Is there a bond in the 8kφ state of BeHe⁵⁺?

An electron in ℝ³ has H = −½Δ − 4/r_A − 2/r_B in atomic units, with A and B fixed R apart. In ξ = (r_A+r_B)/R and η = (r_B−r_A)/R, the level that becomes 8k in the united atom, 8kφ, has axial angular momentum m = 3, no node in ξ and 4 nodes in η. With its energy E(R), does W = E + 8/R have a well, or dip under its limit at infinite R?

Bounds are rounded outwards (lower ones down, upper ones up), with distances after "good to" rounded up. The percentage and the limit on t come from the printed numbers, and are rounded down.

4fφ, 5gφ, 6hφ, 7iφ and 8kφ never cross, so at large R they end at −1/2 (n = 4 on A), −8/25 (n = 5 on A), −2/9 (n = 6 on A), −8/49 (n = 7 on A) and −1/8 (n = 4 on B) (in a tie B's state is lower, as it feels the larger neighbour), 8kφ with parabolic numbers n₁ = 0, n₂ = 0. There W ≈ −1/8 + 4/R + 120/R³ (uncertified), which repels at long range through the charges 4 and 1 of the fragments.

With E = −2p²/R², 2r_Ar_B(H−E) is the sum of X = −∂(ξ²−1)∂ + 9/(ξ²−1) + p²(ξ²−1) − 6Rξ on ξ > 1 and Y = −∂(1−η²)∂ + 9/(1−η²) + p²(1−η²) − 2Rη on |η| < 1. X's lowest eigenvalue α and Y's fifth β grow with p and cancel at the level, so 8kφ lies above a trial energy exactly when α + β > 0 there. On Laguerre and Legendre series, X and Y are diagonal plus a sum of squares. Dropping the squares beyond a cut gives exact floors under α and β, and zeroing the coefficients beyond it gives ceilings. At R = 150, cuts at N Laguerre and L Legendre terms give:
N | L | W ≥ | W ≤ | above −1/8?
2 | 18 | −0.4795 | −0.0797 | undecided
2 | 20 | −0.3379 | −0.0918 | undecided
2 | 23 | −0.2108 | −0.0982 | undecided
2 | 26 | −0.1336 | −0.0982 | undecided
2 | 29 | −0.0987 | −0.0982 | yes
3 | 29 | −0.0984 | −0.0983 | yes

By the virial theorem the product RE falls as R grows, with slope −⟨−½Δ⟩. So a floor under E at R keeps W ≥ −1/8 inwards as far as (RE + 8)/(−1/8). From R = 150:
E(150) ≥ −0.152, so RW ≥ 150×(−0.152) + 8 = −14.8, good to 119.
E(119) ≥ −0.159, so RW ≥ 119×(−0.159) + 8 = −10.921, good to 88.
E(88) ≥ −0.171, so RW ≥ 88×(−0.171) + 8 = −7.048, good to 57.
E(57) ≥ −0.195, so RW ≥ 57×(−0.195) + 8 = −3.115, good to 25.
E(25) ≥ −0.267, so RW ≥ 25×(−0.267) + 8 = 1.325, which isn't negative.
These 5 steps (0.1 s) prove W ≥ −1/8 for all R ≤ 150. They exclude neither a well above −1/8 nor one beyond 150. The 4/R alone would allow steps of 4/(1/8) ≈ 32; the first is 31, and the shortest but the last 31.

At R = 150, E ≤ −0.15163 lies at least 0.0266 under −1/8, which is at least 49.8% of the repulsion 8/150. Multiplying both charges by t and dividing R by t multiplies E by t² and the repulsion by t³, so 8kφ would dip under its limit for t < 0.498.